A sum of squares for a multi-spin Ising model in a transverse field on an infinite decorated chain of four sites per cell

Each site has a spin ½ with Pauli matrices X, Y, Z, and a string is a product of these. H is the sum of h over all shifts of the site numbers by multiples of 4. Enclose the ground-state energy per cell, e₀, for
  (a) h = −2Z₃Z₄Z₅Z₈ − 2Z₃Z₇Z₈ − 2X₁ − 5X₂ − 2X₃ − 2X₄
  (b) h = Z₃Z₄Z₅Z₈ + Z₃Z₇Z₈ − X₁ − X₂ − X₃ − X₄
  (c) h = 2Z₃Z₄Z₅Z₈ + Z₃Z₇Z₈ − X₁ − 2X₂ − X₃ − 2X₄

Bounds are rounded outwards (lower ones down, upper ones up). Unless stated otherwise, percentages come from the rounded numbers as printed.

(a) Giving each term its own lowest eigenvalue, e₀ ≥ −15. The aim is to write the energy as a constant plus squares A†A, whose means cannot be negative. H is unchanged by shifts. Average the ground state over them, and write ≃ between operators that then have equal means. In A†A, two strings with real coefficients leave a cross term only if they commute, and a relative factor i reverses that. Take
  A₁ = 6 − 5X₅ − 2Z₄Z₅Z₇
    A₁² = 65 − 60X₅ − 24Z₄Z₅Z₇ ≃ 65 − 60X₁ − 24Z₄Z₅Z₇
  A₂ = 5 − 2Z₃Z₄Z₅Z₈ − 2Z₃Z₇Z₈ − 2X₃ − 2X₈
    A₂² = 41 − 20Z₃Z₄Z₅Z₈ − 20Z₃Z₇Z₈ − 20X₃ − 20X₈ + 8Z₄Z₅Z₇ + 8X₃X₈ ≃ 41 − 20Z₃Z₄Z₅Z₈ − 20Z₃Z₇Z₈ − 20X₃ − 20X₄ + 8Z₄Z₅Z₇ + 8X₃X₈
Let W = A₁² + 3A₂², and compare it with the energy term by term:
operator | coefficient in W | in 30h
Z₃Z₄Z₅Z₈ | 3·(−20) = −60 | −60
Z₃Z₇Z₈ | 3·(−20) = −60 | −60
X₁ | −60 | −60
X₂ | 0 | −150
X₃ | 3·(−20) = −60 | −60
X₄ | 3·(−20) = −60 | −60
Z₄Z₅Z₇ | −24 + 3·8 = 0 | 0
X₃X₈ | 3·8 = 24 | 0
1 | 65 + 3·41 = 188 | 0
So 30h ≃ W − 188 − 150X₂ − 24X₃X₈. As ⟨W⟩ ≥ 0 and no string's mean exceeds 1 in size, e₀ ≥ (−188 − 150 − 24)/30 = −181/15 ≥ −12.0667.

For an upper bound, start from the state with X₁ = X₂ = X₃ = X₄ = 1, repeated every four sites. With c = cos θ and s = sin θ, U = exp(iθG/2) has U†PU = cP + i·sPG if P anticommutes with G. Apply U, with all its repeats, in turn for
  G = Z₃Z₇Y₈, c₁ = 24/25, s₁ = 7/25
  G = Z₃Z₄Y₅Z₈, c₂ = 24/25, s₂ = 7/25
Only products of the fixed strings have nonzero means in the starting state, so ⟨Z₃Z₄Z₅Z₈⟩ = s₂ = 7/25, ⟨Z₃Z₇Z₈⟩ = s₁ = 7/25, ⟨X₁⟩ = c₂ = 24/25, ⟨X₂⟩ = 1, ⟨X₃⟩ = c₁²c₂ = 13824/15625, ⟨X₄⟩ = c₁c₂² = 13824/15625. This gives ⟨h⟩ = −2·(7/25) − 2·(7/25) − 2·(24/25) − 5 − 2·(13824/15625) − 2·(13824/15625) ≤ −11.5789.

Hence −12.0667 ≤ e₀ ≤ −11.5789, a gap of 4.2% of the trial energy's depth below the spectrum's mean (at 0). A ring of 12 sites gives −11.619 (uncertified). Of the unrounded lower bound's slack in that ring, in shares rounded to add up, the squares in turn hold 29%, 50%, and the leftover terms 21%.

(b) Term by term, e₀ ≥ −6. Average as before. Take
  A₁ = 5 + Z₃Z₄Z₅Z₈ + 2Z₃Z₇Z₈ − 2X₃ − 2X₈
    A₁² = 38 + 10Z₃Z₄Z₅Z₈ + 20Z₃Z₇Z₈ − 20X₃ − 20X₈ + 4Z₄Z₅Z₇ + 8X₃X₈ ≃ 38 + 10Z₃Z₄Z₅Z₈ + 20Z₃Z₇Z₈ − 20X₃ − 20X₄ + 4Z₄Z₅Z₇ + 8X₃X₈
  A₂ = 12 + 5Z₃Z₄Z₅Z₈ − 10X₅ − 2Z₄Z₅Z₇
    A₂² = 273 + 120Z₃Z₄Z₅Z₈ − 240X₅ − 48Z₄Z₅Z₇ − 20Z₃Z₇Z₈ ≃ 273 + 120Z₃Z₄Z₅Z₈ − 240X₁ − 48Z₄Z₅Z₇ − 20Z₃Z₇Z₈
Let W = 12A₁² + A₂²:
operator | in W | in 240h
Z₃Z₄Z₅Z₈ | 12·10 + 120 = 240 | 240
Z₃Z₇Z₈ | 12·20 − 20 = 220 | 240
X₁ | −240 | −240
X₂ | 0 | −240
X₃ | 12·(−20) = −240 | −240
X₄ | 12·(−20) = −240 | −240
Z₄Z₅Z₇ | 12·4 − 48 = 0 | 0
X₃X₈ | 12·8 = 96 | 0
1 | 12·38 + 273 = 729 | 0
So 240h ≃ W − 729 + 20Z₃Z₇Z₈ − 240X₂ − 96X₃X₈. Thus e₀ ≥ (−729 − 20 − 240 − 96)/240 = −217/48 ≥ −4.5209.

For an upper bound, start from the state with X₁ = X₂ = X₃ = X₄ = 1, repeated every four sites. Apply U, with all its repeats, in turn for
  G = Z₃Z₇Y₈, c₁ = 24/25, s₁ = −7/25
  G = Z₃Z₄Y₅Z₈, c₂ = 24/25, s₂ = −7/25
Then ⟨Z₃Z₄Z₅Z₈⟩ = s₂ = −7/25, ⟨Z₃Z₇Z₈⟩ = s₁ = −7/25, ⟨X₁⟩ = c₂ = 24/25, ⟨X₂⟩ = 1, ⟨X₃⟩ = c₁²c₂ = 13824/15625, ⟨X₄⟩ = c₁c₂² = 13824/15625. This gives ⟨h⟩ = −7/25 − 7/25 − 24/25 − 1 − 13824/15625 − 13824/15625 ≤ −4.2894.

Hence −4.5209 ≤ e₀ ≤ −4.2894, a gap of 5.4% of the trial energy's depth below the spectrum's mean (at 0). A ring of 12 sites gives −4.310. The squares hold 34%, 19%, and the leftover terms 47%.

(c) Term by term, e₀ ≥ −9. Average as before. Take
  A₁ = 2 + 6Z₃Z₄Z₅Z₈ − 5iY₃Z₄Z₅Z₈ + 2Z₄Z₅Z₇
    A₁†A₁ = 69 + 24Z₃Z₄Z₅Z₈ + 8Z₄Z₅Z₇ − 60X₃ + 24Z₃Z₇Z₈
  A₂ = 8 + 6Z₃Z₄Z₅Z₈ − 3X₄ − 3X₅ − 2iZ₃Z₄Z₅Y₈
    A₂†A₂ = 122 + 96Z₃Z₄Z₅Z₈ − 48X₄ − 48X₅ − 24X₈ + 18X₄X₅ + 12Z₃Y₄Z₅Y₈ + 12Z₃Z₄Y₅Y₈ ≃ 122 + 96Z₃Z₄Z₅Z₈ − 72X₄ − 48X₁ + 18X₄X₅ + 12Z₃Y₄Z₅Y₈ + 12Z₃Z₄Y₅Y₈
  A₃ = 4 − X₄ − 3X₅ − Z₄Z₅Z₇
    A₃² = 27 − 8X₄ − 24X₅ − 8Z₄Z₅Z₇ + 6X₄X₅ ≃ 27 − 8X₄ − 24X₁ − 8Z₄Z₅Z₇ + 6X₄X₅
  A₄ = 3 − 6X₈ + 2X₉ + 3iZ₃Z₇Y₈ + iZ₃Y₄Z₅Z₈ + iZ₃Z₄Y₅Z₈
    A₄†A₄ = 60 − 36X₈ + 12X₉ − 24X₈X₉ + 36Z₃Z₇Z₈ − 12Z₃Y₄Z₅Y₈ − 12Z₃Z₄Y₅Y₈ + 2X₄X₅ ≃ 60 − 36X₄ + 12X₁ − 22X₄X₅ + 36Z₃Z₇Z₈ − 12Z₃Y₄Z₅Y₈ − 12Z₃Z₄Y₅Y₈
Let W = A₁†A₁ + A₂†A₂ + A₃² + A₄†A₄:
operator | in W | in 60h
Z₃Z₄Z₅Z₈ | 24 + 96 = 120 | 120
Z₃Z₇Z₈ | 24 + 36 = 60 | 60
X₁ | −48 − 24 + 12 = −60 | −60
X₂ | 0 | −120
X₃ | −60 | −60
X₄ | −72 − 8 − 36 = −116 | −120
Z₄Z₅Z₇ | 8 − 8 = 0 | 0
X₄X₅ | 18 + 6 − 22 = 2 | 0
Z₃Y₄Z₅Y₈ | 12 − 12 = 0 | 0
Z₃Z₄Y₅Y₈ | 12 − 12 = 0 | 0
1 | 69 + 122 + 27 + 60 = 278 | 0
So 60h ≃ W − 278 − 120X₂ − 4X₄ − 2X₄X₅. Thus e₀ ≥ (−278 − 120 − 4 − 2)/60 = −101/15 ≥ −6.7334.

For an upper bound, start from the state with X₁ = X₂ = X₃ = X₄ = 1, repeated every four sites. Apply U, with all its repeats, in turn for
  G = Z₃Z₄Y₅Z₈, c₁ = 24/25, s₁ = −7/25
  G = Z₃Z₇Y₈, c₂ = 40/41, s₂ = −9/41
Then ⟨Z₃Z₄Z₅Z₈⟩ = s₁c₂² = −448/1681, ⟨Z₃Z₇Z₈⟩ = c₁²s₂ = −5184/25625, ⟨X₁⟩ = c₁ = 24/25, ⟨X₂⟩ = 1, ⟨X₃⟩ = c₁c₂² = 1536/1681, ⟨X₄⟩ = c₁²c₂ = 4608/5125. This gives ⟨h⟩ = 2·(−448/1681) − 5184/25625 − 24/25 − 2 − 1536/1681 − 2·(4608/5125) ≤ −6.4073.

Hence −6.7334 ≤ e₀ ≤ −6.4073, a gap of 5.1% of the trial energy's depth below the spectrum's mean (at 0). A ring of 12 sites gives −6.490. The squares hold 22%, 32%, 14%, 26%, and the leftover terms 6%.